Choosing moments to bound the energy of a seven-site cluster with 12 bonds in the Hubbard model

The seven sites have one orbital each, and the 12 bonds are 1–2–3–4–5–6, 1–4, 1–5, 2–6, 3–5, 4–6, 4–7 and 5–7. The Hamiltonian is H = −t Σ hᵢⱼ + U Σ nᵢ↑nᵢ↓, where hᵢⱼ = Σσ (c†ᵢσ cⱼσ + h.c.) hops along a bond. Here t = −1 and U = 6, so energies are in units of |t|.

E₀ is the lowest energy of this finite lattice model with eight electrons. Which of nine families of constraints raise a lower bound on it most?

Bounds are rounded outwards (lower ones down, upper ones up), and in the table of candidates, shares between 1.5% and 2% are rounded down. Unless stated otherwise, gaps and percentages come from the printed numbers.

The one-electron levels are −2.902, −1, −0.640, 0 (twice), 0.882 and 3.659, so eight free electrons leave an open shell, with two in the two orbitals at 0, at a total of −9.08. With the interaction, the best determinant found, with Sᶻ = 1, gives E₀ ≤ 1.073, and a Lanczos vector of spin 1 over 1225 determinants gives E₀ ≤ 0.444. Their difference, 0.629, serves as the correlation energy.

A ground state makes the matrix ⟨A†B⟩ positive semidefinite for A, B in any list of operators, and has ⟨A†(Σnᵢ − 8)⟩ = 0, so the least ⟨H⟩ under these conditions is a lower bound. The first list has 1, cᵢσ, nᵢ, nᵢ↑nᵢ↓, cᵢ↑cᵢ↓, the spins Sᵢ and their adjoints. Averaging over spin rotations and the 12 permutations of the sites that preserve H leaves 62 unknown moments, and the bound is −3.081. No state has the optimal moments found. They make site 2 empty, single and double with probabilities p₀ = 0.000, p₁ = 1.000 and p₂ = 0.000, for which Cauchy–Schwarz limits √(⟨h₁₂⟩² + ⟨h₂₃⟩² + ⟨h₂₆⟩²) to √(8p₁)(√p₀ + √p₂) = 0.00, yet they have √(0.919² + 0.919² + 0.919²) = 1.59.

At site 1 the equations of motion are
  [c₁↑, H] = c₂↑ + c₄↑ + c₅↑ + 6n₁↓c₁↑,
  [n₁↓c₁↑, H] = 6n₁↓c₁↑ + (n₁↓c₂↑ − S⁻₁c₂↓ + c†₂↓c₁↑c₁↓) + (n₁↓c₄↑ − S⁻₁c₄↓ + c†₄↓c₁↑c₁↓) + (n₁↓c₅↑ − S⁻₁c₅↓ + c†₅↓c₁↑c₁↓).
They suggest some of these nine candidates, each taken together with adjoints, spin-rotated images and i ↔ j:
- Hubbard operators: nᵢ↓cᵢ↑ on the 7 sites
- bond hops: c†ᵢσ cⱼσ′ on the 12 bonds
- spin-dressed electrons: Sᶻᵢcⱼ↑ + S⁻ᵢcⱼ↓ on the 12 bonds
- charge-dressed electrons: nᵢcⱼ↑ on the 12 bonds
- exchange operators: Sᵢ·Sⱼ on the 12 bonds
- spin twists: Sᵢ×Sⱼ on the 12 bonds
- distant spin dressings: Sᶻᵢcₖ↑ + S⁻ᵢcₖ↓ on the 8 pairs i, k two bonds apart
- distant hops: c†ᵢσ cₖσ′ on the 8 pairs i, k two bonds apart
- three-site operators: the spin-½ parts of c†cc, one factor per site, on the 25 connected triples

Each round tries every candidate left. The table gives the share of the remaining gap that it closes, and the best is kept. A row ends when its family is kept. Nothing tried in round 6 reaches 2%, so we stop there. Figures for sets whose bounds aren't printed use unrounded values.

candidate | round 1 | round 2 | round 3 | round 4 | round 5 | round 6
Hubbard operators | 68%
bond hops | 43% | 7% | 7% | 8% | 13% | 1%
spin-dressed electrons | 0% | 66%
charge-dressed electrons | 20% | 18% | 12% | 38% | 40%
exchange operators | 0% | 0% | 0.2% | 0.1% | 0.3% | 0.2%
spin twists | 0% | 0% | 7% | 0% | 0% | 0%
distant spin dressings | 0% | 58% | 57% | 40%
distant hops | <0.1% | 4% | 27% | 1.7% | 4% | 1%
three-site operators | 0% | 16% | 58%

round | added | moments | largest block | seconds for the kept set | E₀ ≥ | gap/correlation energy
1 | Hubbard operators | 84 | 10 | 0.04 | −0.688 | 180%
2 | spin-dressed electrons | 165 | 21 | 0.07 | 0.060 | 61%
3 | three-site operators | 746 | 72 | 3.7 | 0.282 | 26%
4 | distant spin dressings | 852 | 81 | 4.5 | 0.346 | 16%
5 | charge-dressed electrons | 900 | 92 | 5.6 | 0.385 | 9.4%

The spin-dressed electrons work together with the Hubbard operators: they raise the bound by under 0.001 in round 1, but by 0.748 in round 2. Once the Hubbard operators are in, the gain from bond hops falls from 1.512 to 0.080. Leaving one family out of the final set multiplies its gap by 12 (Hubbard operators), 5.1 (spin-dressed electrons), 2.1 (three-site operators), 1.73 (distant spin dressings) and 1.66 (charge-dressed electrons).

Here are some uncertified moments of the optima found, beside the symmetry-averaged trial state's. Spin correlations are left out where the energy needn't fix them yet.

moment | round 1 | round 2 | round 5 | trial state
⟨n₁⟩ | 1.089 | 1.057 | 1.054 | 1.049
⟨n₂⟩ | 1.089 | 1.071 | 1.044 | 1.038
⟨n₄⟩ | 1.292 | 1.326 | 1.335 | 1.345
⟨n₇⟩ | 1.060 | 1.107 | 1.123 | 1.126
⟨n₁↑n₁↓⟩ | 0.108 | 0.090 | 0.096 | 0.092
⟨n₂↑n₂↓⟩ | 0.121 | 0.110 | 0.089 | 0.085
⟨n₄↑n₄↓⟩ | 0.330 | 0.361 | 0.374 | 0.385
⟨n₇↑n₇↓⟩ | 0.089 | 0.141 | 0.157 | 0.160
⟨h₁₂⟩ | −0.685 | −0.617 | −0.566 | −0.553
⟨h₁₄⟩ | −0.546 | −0.484 | −0.492 | −0.493
⟨h₄₅⟩ | −1.025 | −1.143 | −1.154 | −1.172
⟨h₄₇⟩ | −0.744 | −0.755 | −0.747 | −0.756
⟨S₁·S₂⟩ | – | −0.337 | −0.241 | −0.265
⟨S₁·S₄⟩ | – | −0.121 | −0.073 | −0.074
⟨S₄·S₅⟩ | – | −0.229 | −0.225 | −0.220
⟨S₄·S₇⟩ | – | −0.174 | −0.139 | −0.138

The mean occupations per one-electron orbital, each rounded on its own, are:

level | round 1 | round 2 | round 5 | trial state
−2.902 | 1.999 | 1.930 | 1.881 | 1.873
−1.000 | 1.804 | 1.897 | 1.912 | 1.931
−0.640 | 1.450 | 1.509 | 1.528 | 1.524
0.000 | 1.079 | 1.013 | 1.007 | 1.000
0.882 | 0.527 | 0.462 | 0.498 | 0.513
3.659 | 0.062 | 0.177 | 0.166 | 0.160

With the multipliers checked in interval arithmetic, the families kept give 0.385 ≤ E₀ ≤ 0.444. For other values of U, here is the bracket with the first list and Hubbard operators, and the share of it that one more family closes.

U | −8 | −2 | 1 | 2 | 4 | 8 | 16
E₀ ≤ | −35.198 | −14.762 | −7.157 | −5.391 | −2.276 | 2.931 | 11.885
E₀ ≥ | −36.180 | −15.158 | −7.351 | −5.819 | −3.141 | 1.648 | 10.434
bond hops | 2% | 0% | 0% | 2% | 8% | 6% | 2%
spin-dressed electrons | 12% | 11% | 80% | 76% | 70% | 64% | 61%
charge-dressed electrons | 49% | 41% | 11% | 15% | 18% | 18% | 19%
exchange operators | 0% | 0% | 0% | 0% | 0% | 0% | 0%
spin twists | 0% | 0% | 0% | 0% | 0% | 0% | 0%
distant spin dressings | 10% | 27% | 73% | 64% | 60% | 58% | 54%
distant hops | 0% | 0% | 0% | 0.1% | 3% | 5% | 4%
three-site operators | 14% | 24% | 16% | 16% | 17% | 15% | 13%